A spin-7 Bose gas with collision energies 4, 3, 2, 1, 0, 6, 6, 2: bounds for all particle numbers

N bosons of spin f = 7 share one spatial mode, so each has 15 states. With n_F the number of pairs of total spin F = 0, 2, 4, 6, 8, 10, 12, 14,
H = 4 n₀ + 3 n₂ + 2 n₄ + n₆ + 6 n₁₀ + 6 n₁₂ + 2 n₁₄.
Bound the ground-state energy E_N for every N, and the energy per pair e = lim 2E_N/N².

Bounds are rounded outwards (lower ones down, upper ones up), and the certificate's constant and x_F terms down. Gaps and percentages come from the printed numbers.

The energy per pair is linear in the fractions x_F of pairs with each F, and any condensate bounds it from above. In one Zeeman state the x_F are squared Clebsch–Gordan coefficients, and the energies are about 2 for |7⟩, 3.926 for |6⟩, 4.382 for |5⟩, 2.975 for |4⟩, 2.764 for |3⟩, 2.803 for |2⟩, 2.915 for |1⟩ and 3.000 for |0⟩. The lowest has x = (0, 0, 0, 0, 0, 0, 0, 1). Among all superpositions of two Zeeman states, the following have the two lowest interior minima. The state √p |7⟩ + √(1 − p) |−4⟩ has at most 2 p² + 2.9751 (1 − p)² + 2.3901 p(1 − p), which is at most 1.750 at p = 0.689. The state √p |7⟩ + √(1 − p) |−3⟩ has at most 2 p² + 2.7639 (1 − p)² + 3.0403 p(1 − p), which is at most 1.867 at p = 0.722. Varying all 15 amplitudes gives e ≤ 1.703, with x ≈ (0, 0.0015, 0.0485, 0.2313, 0.2791, 0.0976, 0.0249, 0.3171).

For k = 1, …, 14, the rank-k multipole's square, N + 2 Σ R_k(F) n_F with the 6j symbol R_k(F) = 15{7 7 F; 7 7 k}, isn't negative. So G_k = Σ R_k(F) x_F ≥ −1/(N − 1), which tends to 0. Minimizing over the x_F under such conditions bounds e from below. Start from e ≥ 0 at x₈ = 1, and each time impose the violated one that gains most. Only the closest runners-up are named, and bounds come from the unrounded minima.
1. G₅ ≈ −x₀ − 0.2982 x₂ + 0.404 x₄ + 0.1767 x₆ − 0.3576 x₈ + 0.0529 x₁₀ + 0.2112 x₁₂ + 0.1291 x₁₄ is −0.358 there. Imposing G₅ ≥ 0 gives e ≥ 0.669, at x₆ ≈ 0.669 and x₈ ≈ 0.331. In its place, G₂ (which was −0.32) would give 0.643, G₈ (which was −0.24) would give 0.581 and G₁ (which was −0.36) would give 0.579.
2. G₄ ≈ x₀ + 0.5079 x₂ − 0.1959 x₄ − 0.4307 x₆ + 0.0043 x₈ + 0.3929 x₁₀ − 0.1796 x₁₂ + 0.2583 x₁₄ is −0.287 there. Imposing G₄ ≥ 0 gives e ≥ 1.108, at x₄ ≈ 0.319, x₈ ≈ 0.446 and x₁₄ ≈ 0.235. In its place, G₁ (which was −0.54) would give 1.065, G₇ (which was −0.15) would give 0.768 and G₁₀ (which was −0.15) would give 0.761.
3. G₈ ≈ x₀ − 0.3177 x₂ + 0.0043 x₄ + 0.1697 x₆ − 0.2353 x₈ + 0.2083 x₁₀ + 0.2117 x₁₂ + 0.0061 x₁₄ is −0.102 there. Imposing G₈ ≥ 0 gives e ≥ 1.199, at x₀ ≈ 0.0113, x₆ ≈ 0.2885, x₈ ≈ 0.2673 and x₁₄ ≈ 0.4329. In its place, G₉ (which was −0.19) would give 1.181.
4. G₇ = (−8398 x₀ + 1121 x₂ + 2297 x₄ − 3027 x₆ + 2193 x₈ − 1531 x₁₀ + 2977 x₁₂ + 169 x₁₄)/8398 is −0.0368 there. Imposing G₇ ≥ 0 gives e ≥ 1.248, at x₀ ≈ 0.025, x₄ ≈ 0.099, x₆ ≈ 0.232, x₈ ≈ 0.285 and x₁₄ ≈ 0.359. In its place, G₉ (which was −0.014) would give 1.235.
5. G₉ ≈ −x₀ + 0.4508 x₂ − 0.2781 x₄ + 0.2069 x₆ − 0.2348 x₈ + 0.3669 x₁₀ + 0.0921 x₁₂ + 0.0015 x₁₄ is −0.071 there. Imposing G₉ ≥ 0 gives e ≥ 1.472, at x₄ ≈ 0.005, x₆ ≈ 0.252, x₈ ≈ 0.239, x₁₂ ≈ 0.050 and x₁₄ ≈ 0.454. In its place, G₁ (which was −0.039) would give 1.271.
6. G₁₀ ≈ x₀ − 0.5065 x₂ + 0.3929 x₄ − 0.3331 x₆ + 0.2083 x₈ + 0.2637 x₁₀ + 0.0296 x₁₂ + 0.0003 x₁₄ is −0.0306 there. Imposing G₁₀ ≥ 0 gives e ≥ 1.553, at x₄ ≈ 0.038, x₆ ≈ 0.244, x₈ ≈ 0.256, x₁₀ ≈ 0.045, x₁₂ ≈ 0.032 and x₁₄ ≈ 0.385.
All 14 now hold. As Σ x_F = 1,
4 x₀ + 3 x₂ + 2 x₄ + x₆ + 6 x₁₀ + 6 x₁₂ + 2 x₁₄ ≥ 1.5529 + 1.02 G₄ + 8.19 G₈ + 6.01 G₇ + 7.46 G₉ + 2.65 G₁₀ + 4.0571 x₀ + 0.7082 x₂,
so for every N, 1.5529 N(N − 1) − 25.33 N ≤ 2E_N ≤ 1.703 N(N − 1). This certificate is rounded. The unrounded one, which isn't printed, proves the stronger 1.553.

Unrounded, the best condensate has, for k ≤ 8, G₁ ≈ 2.0×10⁻⁶, G₂ ≈ 0.11, G₃ ≈ 0.32, G₄ ≈ 0.0086, G₅ ≈ 0.012, G₆ ≈ 0.066, G₇ ≈ 0.00040, G₈ ≈ 0.00086. With its energy rounded up to 1.703, the excess of 0.1501 over 1.5529 comes from the certificate's terms (multiplier times value in the unrounded state), led by 2.65·0.0259 for G₁₀ (46%), 7.46·0.00810 for G₉ (40%), 1.02·0.00859 for G₄ (6%) and 8.19·0.000857 for G₈ (5%).

Any q of the bosons have at least the q-particle ground energy, so that energy per pair also bounds e. It can be taken for the plain H, or after subtracting the best multiples of the G_k.
q | levels | e ≥, plain | e ≥, with G_k | gap | time
2 | 8 | 0.000 | 1.553 | 10% | 3 ms
3 | 32 | 0.428 | 1.553 | 10% | 0.1 s
4 | 126 | 0.869 | 1.553 | 10% | 0.7 s
Gaps are shares of 16/5 − 1.703, the gain over the mean pair energy. So 1.553 ≤ e ≤ 1.703, with the lower bound from the unrounded certificate. With the energy capped at that upper bound, the linear program proves that the optimal condensate has x₀ ≤ 0.017 and a spin per boson, √(56 G₁), of at most 5.13.

At finite N, the bounds on E_N are:
N | ≥ (same certificate) | ≥ (linear program at this N) | ≤ (diagonalization) | ≤ (condensate)
4 | −41.4 | 0.4 | 5.3 | 10.3
5 | −47.8 | 3.2 | 10.5 | 17.1
6 | −52.7 | 7.0 | 16.0 | 25.6
8 | −57.9 | 17.9 | 36.8 | 47.7